Infinite repulsion and resonating singlets on a graph of eight sites and twelve bonds

N electrons, at most one to a site, have the one-particle Hamiltonian T for each spin. Enclose the lowest eigenvalue E₀ for
  (a) T = (−c₁†c₂ − 2c₁†c₃ − 2c₁†c₄ − 2c₂†c₃ − 2c₂†c₄ − 4c₃†c₄ − c₄†c₇ − c₄†c₈ − c₅†c₆ − 2c₅†c₇ − 2c₆†c₇ − c₇†c₈ + h.c.) − 5c₃†c₃ − 8c₄†c₄ + c₆†c₆ − 8c₇†c₇; N = 6
  (b) T = (−c₁†c₂ − 2c₁†c₃ − c₁†c₄ − 2c₂†c₃ − c₂†c₄ − 2c₃†c₄ − 2c₄†c₇ − 2c₄†c₈ − 2c₅†c₆ − c₅†c₇ − 2c₆†c₇ − 4c₇†c₈ + h.c.) + c₁†c₁ − 6c₃†c₃ − 3c₄†c₄ − 6c₆†c₆ − 8c₇†c₇ − 6c₈†c₈; N = 6

Bounds are rounded outwards (lower ones down, upper ones up). Percentages come from the rounded numbers as printed.

(a) Let P remove double occupancy, so that the Hamiltonian is H = PTP, summed over spins. For b = Σ vᵢcᵢ, the positive operator bPb†, summed over spins, acts as 2Σ vᵢ²(1 − nᵢ) minus the cross terms of b†b (Brandt and Giesekus). With b = c₁ + c₂ + 2c₃ + 2c₄, c₅ + c₆ + 2c₇, c₄ + c₇ + c₈, the vᵢ² add to (1, 1, 4, 5, 1, 1, 5, 1), and
  H = Σ bPb† − 38 + 2n₁ + 2n₂ + 3n₃ + 2n₄ + 2n₅ + 3n₆ + 2n₇ + 2n₈.
Filling the six sites with the smallest coefficients gives E₀ ≥ −38 + 12 = −26.

Apply every b† of both spins to the vacuum, and then P. Each Pb† annihilates the result, since Pb†P = Pb† and b†² = 0. Up to a common factor, each b†↑b†↓ places one singlet (i,j) = (c†ᵢ↑c†ⱼ↓ + c†ⱼ↑c†ᵢ↓)/√2 with amplitude vᵢvⱼ. Two coverings of the same sites form loops together, and overlap by (−½)^(N/2 − loops). Each row collects the coverings with the same empty sites:
empty sites | state | squared norm
1, 2 | 4(3,4)(5,6)(7,8) | 16
1, 3 | 2(2,4)(5,6)(7,8) | 4
1, 4 | 2(2,3)(5,6)(7,8) | 4
1, 5 | 4(2,3)(4,8)(6,7) | 16
1, 6 | 4(2,3)(4,8)(5,7) | 16
1, 7 | 2(2,3)(4,8)(5,6) | 4
1, 8 | 2(2,3)(4,7)(5,6) | 4
2, 3 | 2(1,4)(5,6)(7,8) | 4
2, 4 | 2(1,3)(5,6)(7,8) | 4
2, 5 | 4(1,3)(4,8)(6,7) | 16
2, 6 | 4(1,3)(4,8)(5,7) | 16
2, 7 | 2(1,3)(4,8)(5,6) | 4
2, 8 | 2(1,3)(4,7)(5,6) | 4
3, 4 | (1,2)(5,6)(7,8) | 1
3, 5 | 2(1,2)(4,8)(6,7) | 4
3, 6 | 2(1,2)(4,8)(5,7) | 4
3, 7 | (1,2)(4,8)(5,6) | 1
3, 8 | (1,2)(4,7)(5,6) | 1
The squares vanish on this state. Its energy is the rest of H with every nᵢ = 1, less the empty sites' coefficients averaged by these norms: ⟨H⟩ = −20 − (72·4 + 47·5 + 4·6)/123 = −3007/123 ≤ −24.4471.

Hence −26 ≤ E₀ ≤ −24.4471, a gap of 45% of the trial energy's depth below the best single configuration (at −21). Numerically (uncertified) E₀ ≈ −24.5816, so the lower bound has 91% of the slack.

(b) With b = c₁ + c₂ + 2c₃ + c₄, c₅ + 2c₆ + c₇, c₄ + 2c₇ + 2c₈, the vᵢ² add to (1, 1, 4, 2, 1, 4, 5, 4), and
  H = Σ bPb† − 44 + 3n₁ + 2n₂ + 2n₃ + n₄ + 2n₅ + 2n₆ + 2n₇ + 2n₈.
Filling the six sites with the smallest coefficients gives E₀ ≥ −44 + 11 = −33.

The projected product has the parts
empty sites | state | squared norm
1, 2 | 16(3,4)(5,6)(7,8) | 256
1, 3 | 8(2,4)(5,6)(7,8) | 64
1, 4 | 16(2,3)(5,6)(7,8) | 256
1, 5 | 8(2,3)(4,8)(6,7) | 64
1, 6 | 4(2,3)(4,8)(5,7) | 16
1, 7 | 8(2,3)(4,8)(5,6) | 64
1, 8 | 8(2,3)(4,7)(5,6) | 64
2, 3 | 8(1,4)(5,6)(7,8) | 64
2, 4 | 16(1,3)(5,6)(7,8) | 256
2, 5 | 8(1,3)(4,8)(6,7) | 64
2, 6 | 4(1,3)(4,8)(5,7) | 16
2, 7 | 8(1,3)(4,8)(5,6) | 64
2, 8 | 8(1,3)(4,7)(5,6) | 64
3, 4 | 8(1,2)(5,6)(7,8) | 64
3, 5 | 4(1,2)(4,8)(6,7) | 16
3, 6 | 2(1,2)(4,8)(5,7) | 4
3, 7 | 4(1,2)(4,8)(5,6) | 16
3, 8 | 4(1,2)(4,7)(5,6) | 16
So ⟨H⟩ = −28 − (528·5 + 580·4 + 320·3)/1428 ≤ −32.1456.

Hence −33 ≤ E₀ ≤ −32.1456, a gap of 27% of the trial energy's depth below the best single configuration (at −29). Numerically E₀ ≈ −32.2664, so the lower bound has 86% of the slack.